A spin-6 Bose gas with collision energies 3, 2, 3, 0, 7, 6, 8: bounds for all particle numbers

N bosons of spin f = 6 share one spatial mode, so each has 13 states. With n_F the number of pairs of total spin F = 0, 2, 4, 6, 8, 10, 12,
H = 3 n₀ + 2 n₂ + 3 n₄ + 7 n₈ + 6 n₁₀ + 8 n₁₂.
Bound the ground-state energy E_N for every N, and the energy per pair e = lim 2E_N/N².

Bounds are rounded outwards (lower ones down, upper ones up), and the certificate's constant and x_F terms down. Pair fractions are rounded to sum to 1.

The energy per pair is linear in the fractions x_F of pairs with each F, and any condensate bounds it from above. In one Zeeman state the x_F are squared Clebsch–Gordan coefficients, and the energies are about 8 for |6⟩, 7.043 for |5⟩, 7.158 for |4⟩, 5.339 for |3⟩, 5.356 for |2⟩, 5.130 for |1⟩ and 5.151 for |0⟩. The lowest has x = (0, 21/143, 280/2431, 420/3553, 360/2717, 16170/96577, 2376/7429). Among all superpositions of two Zeeman states, the following have the two lowest interior minima. The state √p |6⟩ + √(1 − p) |−3⟩ has at most 8 p² + 5.3393 (1 − p)² + 5.1948 p(1 − p), which is at most 4.417 at p = 0.337. The state √p |3⟩ + √(1 − p) |−3⟩ has at most 5.3393 p² + 5.3393 (1 − p)² + 7.4218 p(1 − p), which is at most 4.526 at p = 1/2. Varying all 13 amplitudes gives e ≤ 3.867, with x ≈ (0.0769, 0, 0, 0.3746, 0, 0.3760, 0.1725).

For k = 1, …, 12, the rank-k multipole's square, N + 2 Σ R_k(F) n_F with the 6j symbol R_k(F) = 13{6 6 F; 6 6 k}, isn't negative. So G_k = Σ R_k(F) x_F ≥ −1/(N − 1), which tends to 0. Minimizing over the x_F under such conditions bounds e from below. Start from e ≥ 0 at x₆ = 1, and each time impose the violated one that gains most. Only the closest runners-up are named, and bounds come from the unrounded minima.
1. G₁ = (−42 x₀ − 39 x₂ − 32 x₄ − 21 x₆ − 6 x₈ + 13 x₁₀ + 36 x₁₂)/42 is −0.5 there. Imposing G₁ ≥ 0 gives e ≥ 2.947, at x₆ = 12/19 and x₁₂ = 7/19. In its place, G₅ (which was −0.17) would give 0.840, G₈ (which was −0.33) would give 0.746 and G₄ (which was −0.27) would give 0.632.
2. G₈ = (49742 x₀ − 23902 x₂ + 17461 x₄ − 16485 x₆ + 18657 x₈ + 6193 x₁₀ + 121 x₁₂)/49742 is −0.208 there. Imposing G₈ ≥ 0 gives e ≥ 3.799, at x₀ ≈ 0.143, x₆ ≈ 0.436 and x₁₂ ≈ 0.421. In its place, G₄ (which was −0.092) would give 3.327, G₅ (which was −0.075) would give 3.211 and G₇ (which was −0.044) would give 3.129.
3. G₅ = (−5236 x₀ − 578 x₂ + 2320 x₄ − 903 x₆ − 930 x₈ + 1749 x₁₀ + 484 x₁₂)/5236 is −0.179 there. Imposing G₅ ≥ 0 gives e ≥ 3.866, at x₀ ≈ 0.077, x₆ ≈ 0.375, x₁₀ ≈ 0.376 and x₁₂ ≈ 0.172. In its place, G₇ (which was −0.17) would give 3.866.
All 12 now hold. As Σ x_F = 1,
3 x₀ + 2 x₂ + 3 x₄ + 7 x₈ + 6 x₁₀ + 8 x₁₂ ≥ 3.8664 + 4.77 G₁ + 4.276 G₈ + 0.373 G₅ + 4.6587 x₂ + 1.1016 x₄ + 2.2774 x₈,
so for every N, 3.8664 N(N − 1) − 9.419 N ≤ 2E_N ≤ 3.867 N(N − 1). This certificate is rounded.

Before rounding, the two sides agree within 10⁻⁵, so no condensate beats the best one found by more than that, while the mean over all pair states is 485/91. Unrounded, the best condensate has, for k ≤ 8, G₁ ≈ 0, G₂ ≈ 0, G₃ ≈ 0, G₄ ≈ 0, G₅ ≈ 0, G₆ ≈ 0.37, G₇ ≈ 0, G₈ ≈ 0.

At finite N, the bounds on E_N are:
N | ≥ (same certificate) | ≥ (linear program at this N) | ≤ (diagonalization) | ≤ (condensate)
4 | 4.3 | 5.8 | 12.8 | 23.3
5 | 15.1 | 15.5 | 25.3 | 38.7
6 | 29.7 | 30.0 | 38.2 | 58.1
8 | 70.5 | 70.5 | 85.3 | 108.3
9 | 96.8 | 96.8 | 112.4 | 139.3